³¹P in the s1/2–d3/2 shell model with a contact force, spin 5/2

³¹P is modelled as one proton and two neutrons outside an inert ²⁸Si core, in the finite basis of the orbits 1s1/2 and 0d3/2 at ε = 0 and 1.3 MeV. They interact only through the contact force −C b³ δ(r₁ − r₂), for oscillator orbitals of length b, with C = 100 MeV for pairs of isospin 0 and 80 MeV for isospin 1. Bound E, the lowest of the 5 levels with spin I = 5/2.

Bounds are rounded outwards (lower ones down, upper ones up). Gaps come from the printed numbers.

Diagonal elements of the interaction V, in MeV:
s1/2–s1/2, J = 0, 1: −3.25, −4.07
s1/2–d3/2, J = 1, 2: −1.98, −1.19 (T = 0) and 0, −0.63 (T = 1)
d3/2–d3/2, J = 0…3: −2.67, −2.00, −0.53, −2.00
Between J = 0 pairs in s1/2, d3/2, V ≈ [−3.25, −1.12; −1.12, −2.67].

Average over all determinants of protons (s1/2)¹, neutrons (s1/2)². Pair counts times means of the unrounded V, isospin 0 then 1, are 1.5·(−4.068) + 1.5·(−3.254) for s1/2–s1/2. With Σε = 0, this centroid, taken without regard to spin, is −10.98.

H is the sum over 3 pairs of V + (ε₁ + ε₂)/2, whose lowest eigenvalues, with their (J, T), are at least −4.197 (1, 0), −3.777 (0, 1), −2.104 (1, 0) and −0.844 (0, 1). So E ≥ 3·(−4.197) ≥ −12.60.

Minimizing ⟨H⟩ over two-body density matrices that obey necessary conditions gives a lower bound. Coupled to good angular momentum, the matrix has 15 entries, with ⟨I²⟩ = 35/4 (which fixes the spin only on average) and ⟨T²⟩ ≥ 3/4. D, Q and G require ⟨O†O⟩ ≥ 0 for O = aa, a†a† and a†a, and T1 and T2 require ⟨O†O + OO†⟩ ≥ 0 for a†a†a† and a†a†a, in blocks labelled by the rank and isospin of O. Where a row's optimum clearly violates a block not yet imposed, one is named.
conditions | blocks, largest size | E ≥ | gap | violated eigenvalue | time
D | 6, 3 | −7.68 | 76% | G(1, 0): −0.22 | 10 ms
DQ | 12, 3 | −7.68 | 76% | G(1, 0): −0.22 | 20 ms
DG | 14, 4 | −6.57 | 50% | T2(1/2, 1/2): −0.058 | 30 ms
DQG | 20, 4 | −6.57 | 50% | T2(1/2, 1/2): −0.058 | 30 ms
+T1 | 27, 5 | −6.57 | 50% | T2(1/2, 1/2): −0.058 | 30 ms
+T2 | 36, 17 | −6.16 | 41% | – | 80 ms
From above, diagonalization (7 states, 6 ms) gives −4.42. So −6.16 ≤ E ≤ −4.42 MeV, with the lower bound from the +T2 row, whose own certificate isn't printed. Gaps to that upper bound are shares of 4.29 MeV, the depth of V's lowest eigenvalue.

In the trial state, the DQG certificate's squares make up its gap of 2.15 MeV (G 62%, D 38%). Of its 8 G blocks, this matters most. Listed, from unrounded values, are the lowest eigenvalue at the DQ optimum, the MeV lost if the block is dropped, its squares' value in the trial state, and the main transitions in its leading square.
block | eigenvalue | loss | value | transitions
(0, 1) | −0.12 | 0.64 | 1.32 | 99% d3/2→d3/2

The orbits' occupations (uncertified), and the number of pairs in the fullest J = 0 isotriplet:
optimum | s1/2 | d3/2 | pairs
DQ | 1.67 | 1.33 | 1.50
DQG | 1.52 | 1.48 | 0.87
+T1 | 1.52 | 1.48 | 0.87
+T2 | 1.63 | 1.37 | 0.72
diagonalization | 1.96 | 1.04 | 0

The lowest level of each of these spins, with the same H, has these two lower bounds and upper bound:
I | DQG | +T2 | E ≤
1/2 | −11.46 | −11.38 | −11.27
3/2 | −9.89 | −9.51 | −5.78
5/2 | −6.57 | −6.16 | −4.42
7/2 | −1.85 | −1.24 | −1.21
Above the I = 1/2 level, I = 3/2 lies at 1.76 to 5.60, I = 5/2 lies at 5.11 to 6.96 and I = 7/2 lies at 10.03 to 10.17 MeV. A mixture of the I = 1/2 and 7/2 trial states has the same ⟨I²⟩ as I = 5/2 and an energy of at most −5.90, so no further positivity condition could lift that spin's bound above that energy.